Relaxation rate of a birth–death process with self-repressed production

A count n = 0, 1, 2, … rises by one at rate b(n) = 0.2n(n − 1) + 40/(n + 1) (pairwise autocatalysis + self-repressed production) and falls by one at rate d(n) = 0.5n(n + 6) (recombination with an excess partner). Bound the generator's gap Δ, with no cut-off on n.

Bounds are rounded outwards (lower ones down, upper ones up), and the constant B in Hardy's inequality is rounded up. Percentages come from the printed bounds.

For any observable f, the differences f(n+1) − f(n) decay under a tridiagonal matrix whose row n is −d(n), a(n) = b(n) + d(n+1), −b(n+1). Constants drop out, so its lowest level is Δ. A positive trial vector with successive ratios v(n) gives Chen's Barta-type bound Δ ≥ inf κ(n), κ = a(n) − d(n)/v(n−1) − b(n+1)v(n).
With v = 1, κ = (6n³ + 53n² + 117n + 470)/[10(n + 1)(n + 2)], and runs 23.5, 323/30, 241/30, 7.3, 217/30, 313/42, 547/70, …. Its least value is at n = 4, so Δ ≥ 217/30.
With v = 9/8, κ = (11n⁴ + 360n³ + 2263n² + 2634n + 15120)/[360(n + 1)(n + 2)], and runs 21, 9.44, 677/90, 7.5, 731/90, 9.04, …. Its least value is at n = 3, so Δ ≥ 15/2.

From π(n+1)/π(n) = b(n)/d(n+1), the equilibrium π runs 0.011, 0.120, 0.301, 0.306, 0.171, 0.065, 0.019, 0.0049, …, with median 3. Hardy's inequality gives Δ ≥ 1/(4B), where B is the largest product of a tail's probability and the resistance Σ1/(πb) between it and the median. From the unrounded π, the largest on each side are 0.432 × 0.242 for n ≤ 2 and 0.0905 × 0.852 for n ≥ 5. So Δ ≥ 1/(4 × 0.105) ≥ 2.38.

To force κ ≥ x, take p(n) = b(n+1)v(n) from the pivots p(n) = a(n) − x − b(n)d(n)/p(n−1):
n | b | d | a | p at x = 8.2, rounded down | at 8.3, up
0 | 40 | 0 | 43.5 | 35.3 | 35.2
1 | 20 | 3.5 | 28 | 17.81 | 17.72
2 | 206/15 | 8 | 817/30 | 12.86 | 12.74
3 | 11.2 | 13.5 | 31.2 | 11.24 | 11.04
4 | 10.4 | 20 | 37.9 | 11.19 | 10.76
5 | 32/3 | 27.5 | 140/3 | 12.25 | 11.11
6 | 82/7 | 36 | 801/14 | 14.58 | 10.96
7 | 13.4 | 45.5 | 69.4 | – | 5.471
8 | 704/45 | 56 | 7483/90 | – | −85.28
As p(6) ≥ b(7), continue with v = 1. Then κ(7 + j) − 8.2 ≥ (6j³ + 97j² + 347j + 40)/[10(j + 8)(j + 9)] ≥ 0, so Δ ≥ 8.2. The pivot −85.28 shows that a finite block has a level at or below 8.3, so Δ ≤ 8.3.

The same two tests, with x optimized:
pivots kept | tail v | Δ ≥ | Δ ≤ | width over the best upper bound | seconds
2 | 9/8 | 7.49 | 24.4 | 205% | 0.07
4 | 10/9 | 8.04 | 11.7 | 44% | 0.05
6 | 51/50 | 8.2287 | 8.84 | 7.4% | 0.06
8 | 1 | 8.2365 | 8.315 | 0.95% | 0.05
10 | 1 | 8.23818 | 8.2461 | 0.096% | 0.06
12 | 1 | 8.23848 | 8.23920 | 0.0087% | 0.05
14 | 1 | 8.23851 | 8.23858 | <0.001% | 0.04

So 8.23851 ≤ Δ ≤ 8.23858, a width of under 0.001% of the upper bound. Hardy reaches 29% of that bound, and v = 9/8 reaches 91%. The test function n has ⟨b⟩/Var n ≈ 13.2/1.57, about 1.02 times that bound (uncertified).